Ground-state phase diagram of the lattice gas on the breathing kagome lattice

The infinite breathing kagome lattice has sites (0,0), (2,0), (0,2), repeated with periods (5,0) and (0,5), with metric R² = x² + xy + y². Each site has an occupation n = 0 or 1, and H = Σ V nᵢnⱼ + Σ W nᵢnⱼnₖ − Σ μ nᵢ, counting each pair once, with couplings labelled by symmetry class. W acts on every image of the equilateral triangle (0,−3), (−3,0), (0,0) (1/3 per site).

class | R² | example | pairs per site
1 | 4 | (0,0) to (2,0) | 1
2 | 9 | (−3,0) to (0,0) | 1

Bound the ground-state energy per site, E₀, for all real V₁, V₂, W and μ.

With spatial averages θ = ⟨n⟩, P = ⟨nᵢnⱼ⟩ and T = ⟨nᵢnⱼnₖ⟩, the energy per site is E = −μθ + V₁P₁ + V₂P₂ + (1/3)WT. An inequality that holds in every state of a small cluster can be averaged over all the cluster's symmetry images. That makes it a linear constraint on these moments in any configuration, periodic or not. Below, a, b, c, … are the values on a cluster's sites, in order, and brackets give the classes of their pairs.

On the pair a (0,0), b (2,0) [in class 1], L₁ = ⟨b(1−a)⟩ = θ − P₁ ≥ 0.
On the sites of L₁, L₂ = ⟨(1−a)(1−b)⟩ = 1 − 2θ + P₁ ≥ 0.
On the equilateral triangle a (0,−3), b (−3,0), c (0,0) [all pairs in class 2; abc in T], ⟨ab(1−c) + ac(1−b) + bc(1−a)⟩ = 3P₂ − 3T, so L₃ = P₂ − T ≥ 0.
On the sites of L₃, ⟨a(1−b)(1−c) + b(1−a)(1−c) + c(1−a)(1−b)⟩ = 3θ − 6P₂ + 3T, so L₄ = θ − 2P₂ + T ≥ 0.
On (0,0), (2,0), (0,2) [all pairs in class 1], the integer N = a+b+c has ⟨N⟩ = 3θ and ⟨N²⟩ = 3θ + 6P₁, so (N−1)(N−2) ≥ 0 gives L₅ = 1 − 3θ + 3P₁ ≥ 0.
On the sites of L₃, L₆ = ⟨(1−a)(1−b)(1−c)⟩ = 1 − 3θ + 3P₂ − T ≥ 0.

These, with the obvious P₁ ≥ 0 and T ≥ 0, enclose a polytope with 10 vertices. As E is linear, its least value at a vertex bounds E₀ from below.

vertex | k with Lₖ = 0 | θ | P₁ | P₂ | T | E
I | 1, 2, 3, 4, 6 | 1 | 1 | 1 | 1 | (3V₁ + 3V₂ + W − 3μ)/3
II | 2, 4, 5, 6 | 2/3 | 1/3 | 1/3 | 0 | (V₁ + V₂ − 2μ)/3
III | 3, 5, 6 | 1/3 | 0 | 0 | 0 | −μ/3
IV | 1, 3, 4 | 0 | 0 | 0 | 0 | 0
V | 2, 3, 5, 6 | 2/3 | 1/3 | 1/2 | 1/2 | (2V₁ + 3V₂ + W − 4μ)/6
VI | 4, 5 | 1/3 | 0 | 1/6 | 0 | (V₂ − 2μ)/6
VII | 1, 4, 6 | 2/3 | 2/3 | 1/3 | 0 | (2V₁ + V₂ − 2μ)/3
VIII | 2, 3, 4, 5 | 2/3 | 1/3 | 2/3 | 2/3 | (3V₁ + 6V₂ + 2W − 6μ)/9
IX | 1, 3, 6 | 1/3 | 1/3 | 0 | 0 | (V₁ − μ)/3
X | 3, 4, 5 | 1/3 | 0 | 1/3 | 1/3 | (3V₂ + W − 3μ)/9

Periodic structures realize these:
I: the full lattice.
II: vacancies only where x + y ≡ 0 mod 5 (3-site cell).
III: particles only where x + y ≡ 0 mod 5 (3-site cell).
IV: the empty lattice.
V: vacancies only where 2x + y ≡ 2, 9 mod 10 (6-site cell).
VI: particles only where 2x + y ≡ 0, 7 mod 10 (6-site cell).
VII: vacancies only where x − y ≡ 0, 2, 13 mod 15 (9-site cell).
VIII: vacancies only where x − y ≡ 0 mod 3 (9-site cell).
IX: particles only where x − y ≡ 0, 2, 13 mod 15 (9-site cell).
X: particles only where x − y ≡ 0 mod 3 (9-site cell).

As all 10 are realized, the bound is always exact. A realized vertex is a ground state wherever no adjacent vertex (in brackets) is lower, for example:
VIII: 6V₁ + 3V₂ + W ≥ 3μ (I), 3V₂ + 2W ≤ 0 (II), 3V₂ + W ≤ 0 (V), 3μ ≥ 3V₁ + 3V₂ + W (X).
IX: 2V₁ + 3V₂ + W ≥ 2μ (I), V₁ ≤ 0 (III), μ ≥ V₁ (IV), V₁ + V₂ ≥ μ (VII).
X: 3V₂ + W ≤ 0 (III), 3μ ≥ 3V₂ + W (IV), 3V₂ + 2W ≤ 0 (VI), 3V₁ + 3V₂ + W ≥ 3μ (VIII).

The last table starts from the box in which each moment has its own range, and admits the Lₖ by cluster size. It counts the region's vertices and those that a structure realizes. The searches whose results were kept took 0.02 s, with candidate clusters and inequalities already listed.

inequalities | vertices | realized | relative volume
none | 16 | 2 | 177
up to 2 sites | 12 | 2 | 44.2
up to 3 sites | 10 | 10 | 1.00